Anisotropic two-photon Rabi model: lowest level of a sector

A doublet (σz = ±1, σ₊ = σ₋† = |↑⟩⟨↓|) couples to an untruncated oscillator a. In units of a's quantum,
H = a†a + 0.5σz + 0.3(a²σ₊ + a†²σ₋) + 0.4(a†²σ₊ + a²σ₋).
Enclose the lowest energy E among the states that H connects to |0,↑⟩ (no quanta).

Bounds are rounded outwards (lower ones down, upper ones up). Gaps, misses and percentage errors come from the printed numbers.

a²σ₋ annihilates |0,↑⟩, and a†²σ₋ and a†²σ₊ alternately generate |0,↑⟩, |2,↓⟩, |4,↑⟩, |6,↓⟩, |8,↑⟩, …. In this chain d(n) = ⟨n|H|n⟩ and β(n) = ⟨n−1|H|n⟩², counting sites from 0.
|4j,↑⟩: d(2j) = 4j + 0.5, β(2j) = 0.16(4j)(4j−1).
|4j+2,↓⟩: d(2j+1) = (4j+2) − 0.5 = 4j + 1.5, β(2j+1) = 0.09(4j+2)(4j+1).
Thus d = 0.5, 1.5, 4.5, 5.5, 8.5, 9.5, 12.5, 13.5, … and β = 0, 0.18, 1.92, 2.7, 8.96, 8.1, 21.12, 16.38, ….

For any weight q > 0, a link can lower the energy by at most qψ(n)² + (β/q)ψ(n−1)², by a completed square. So H ≥ diag R, with R(n) = d(n) − q(n) − β(n+1)/q(n+1) and q(0) = 0. The weights q(2j) = 0.64(4j) and q(2j+1) = 0.3(4j+2) give
R(2j) = 4j + 0.5 − 0.64(4j) − 0.3(4j+1) = 0.24j + 0.2,
R(2j+1) = 4j + 1.5 − 0.3(4j+2) − 0.25(4j+3) = 1.8j + 0.15.
So R = 0.2, 0.15, 0.44, 1.95, 0.68, … and E ≥ R(1) = 0.15.

Now keep sites 0 to 5 exact. For the tail, q(2j) = 0.8(4j) and q(2j+1) = 0.625(4j+2) give
R(2j) = 4j + 0.5 − 0.8(4j) − 0.144(4j+1) = 0.224j + 0.356,
R(2j+1) = 4j + 1.5 − 0.625(4j+2) − 0.2(4j+3) = 0.7j − 0.35.
Beyond site 5, R(n) ≥ R(6) = 1.028 ≥ x = 0.248, so there the pivots of H − x, eliminated inwards by p(n) = d(n) − x − β(n+1)/p(n+1), are at least q(n). From q(6) = 9.6, rounding down:
p(5): 9.252 − 21.12/9.6 → 7.052
p(4): 8.252 − 8.1/7.052 → 7.1033
p(3): 5.252 − 8.96/7.1033 → 3.9906
p(2): 4.252 − 2.7/3.9906 → 3.5754
p(1): 1.252 − 1.92/3.5754 → 0.7149
p(0): 0.252 − 0.18/0.7149 → 0.0002
All are positive, so E ≥ 0.248. The state ψ = (200, −119, 46, −19, 8, −2) has Σψ² = 56706 and Σdψ² = 20000 + 21241.5 + 9522 + 1985.5 + 544 + 38 = 53331, and the links subtract 2(23800√0.18 + 5474√1.92 + 874√2.7 + 152√8.96 + 16√8.1) ≥ 39238.2, so ⟨H⟩ ≤ (53331 − 39238.2)/56706 ≤ 0.2486.

The coupling lowers the level by S = d(0) − E ≈ 0.252. Each row is a separate certificate, whose pivots keep more digits than the worked ones.
last site kept | lower (pivots) | upper (chain cut there) | gap/S | time
1 | 0.23 | 0.35 | 0.48 | 3 ms
2 | 0.246 | 0.269 | 0.091 | 4 ms
4 | 0.2480 | 0.2493 | 0.0052 | 3 ms
6 | 0.248207 | 0.248259 | 2.1e-4 | 3 ms
8 | 0.2482171 | 0.2482191 | 7.9e-6 | 3 ms
10 | 0.248217547 | 0.248217612 | 2.6e-7 | 3 ms

The bound 0.15 misses by 39% of S, of which 60% is ⟨R⟩ − R(1) and 40% the dropped squares. Uncertified, ⟨a†a⟩ ≈ 0.696 and ⟨σz⟩ ≈ 0.490.

Second-order perturbation theory about site 0 gives 0.5 − 0.18/1 ≈ 0.320, which is too high by 28% of S. Fourth order adds (0.18/1²)(0.18/1 − 1.92/4) ≈ −0.054, and the sum, 0.266, is too high by 7.1% of S. Without the even links (rotating-wave approximation) the lowest level is in the pair |0,↑⟩, |2,↓⟩, at 1 − √(0.5² + 0.18) ≈ 0.3443, which is too high by 38% of S.